Certified correlations of the spin-½ Ising J₁–J₂ chain with a field along z

Each site n ∈ ℤ has a spin Sₙ of length ½ (ħ = 1), and

H = Σₙ [−SˣₙSˣₙ₊₁ − 0.25 SˣₙSˣₙ₊₂ − 0.75 Sᶻₙ].

Bound the mean of O = SˣₙSˣₙ₊₁, averaged over n, in every ground state, and then other correlations.

Bounds are rounded outwards (lower ones down, upper ones up). Widths come from the printed bounds.

The spectrum of O runs from −0.25 to 0.25. A matrix-product state of bond dimension χ = 48 has energy at most U = −0.4354 per site. A ground state of H is a trial state for H + tΣₙO, so if that operator's energy is at least L(t), then t⟨O⟩ ≥ L(t) − U.

For t = 0.5, that operator is the sum of the translates of

K = −0.25 Sˣ₁Sˣ₂ − 0.25 Sˣ₂Sˣ₃ − 0.25 Sˣ₁Sˣ₃ − 0.25 Sᶻ₁ − 0.25 Sᶻ₂ − 0.25 Sᶻ₃.

The sectors of K begin at −(3 + 2√3)/16 ≈ −0.40401 for even parity under Π(−1)^(s − m) and −0.268 for odd. So ⟨O⟩ ≥ (−0.405 + 0.4354)/0.5 ≥ 0.060.

For t = −1, take

K = −Sˣ₁Sˣ₂ − Sˣ₂Sˣ₃ − 0.25 Sˣ₁Sˣ₃ − 0.18 Sᶻ₁ − 0.39 Sᶻ₂ − 0.18 Sᶻ₃.

The sectors of K begin at −0.6432 for even parity and −0.611 for odd. So ⟨O⟩ ≤ (−0.644 + 0.4354)/(−1) ≤ 0.209.

Averaged over translations, any state's density matrix on S₁…S₇ has equal marginals on its first and last six spins. Minimizing the energy over all such matrices, at round values of t picked with hindsight from the optimization below, gives:

t | L(t) | ⟨O⟩
−0.5 | −0.524 | ≤ 0.178
−0.2 | −0.4693 | ≤ 0.170
−0.1 | −0.4537 | ≤ 0.183
0.1 | −0.4270 | ≥ 0.084
0.2 | −0.4160 | ≥ 0.097
0.5 | −0.393 | ≥ 0.084

With t optimized for each side, and shown rounded, the interval closes as follows. Each row rests on separate certificates, which are not printed. Widths are fractions of the operator's spectral range.

cluster | L(0) | best t (lower, upper) | ⟨O⟩ | width | time
S₁S₂S₃ | −0.462 | 0.64, −0.96 | 0.065 to 0.208 | 29% | 0.04 s
S₁…S₄ | −0.450 | 0.44, −0.58 | 0.076 to 0.193 | 23% | 0.06 s
S₁…S₅ | −0.4440 | 0.34, −0.41 | 0.086 to 0.183 | 19% | 0.08 s
S₁…S₆ | −0.4413 | 0.27, −0.31 | 0.092 to 0.175 | 17% | 0.2 s
S₁…S₇ | −0.4396 | 0.229, −0.248 | 0.097 to 0.169 | 14% | 2 s

Without any U, S₁…S₇ allows −0.25 to 0.25; with U = −0.42499 (χ = 1), 0.066 to 0.197.

The same method bounds other means. The last two columns, from the density matrix that gives L(0) and from the trial state, are uncertified.

operator | spectral range | proved on S₁…S₇ | width | at L(0) | trial state
SˣₙSˣₙ₊₁ | 0.5 | 0.097 to 0.169 | 14% | 0.134 | 0.125
SˣₙSˣₙ₊₂ | 0.5 | 0.069 to 0.160 | 18% | 0.116 | 0.100
Sᶻₙ | 1 | 0.303 to 0.426 | 12% | 0.369 | 0.381
SᶻₙSᶻₙ₊₁ | 0.5 | 0.116 to 0.205 | 18% | 0.165 | 0.173
SʸₙSʸₙ₊₁ | 0.5 | −0.076 to −0.025 | 10% | −0.053 | −0.055
SᶻₙSᶻₙ₊₂ | 0.5 | 0.101 to 0.189 | 18% | 0.147 | 0.154
SʸₙSʸₙ₊₂ | 0.5 | −0.044 to 0.002 | 9.2% | −0.021 | −0.020
SˣₙSˣₙ₊₃ | 0.5 | 0.052 to 0.157 | 21% | 0.107 | 0.082
SᶻₙSᶻₙ₊₃ | 0.5 | 0.095 to 0.186 | 18% | 0.142 | 0.148

The sign of ⟨SʸₙSʸₙ₊₂⟩ stays open.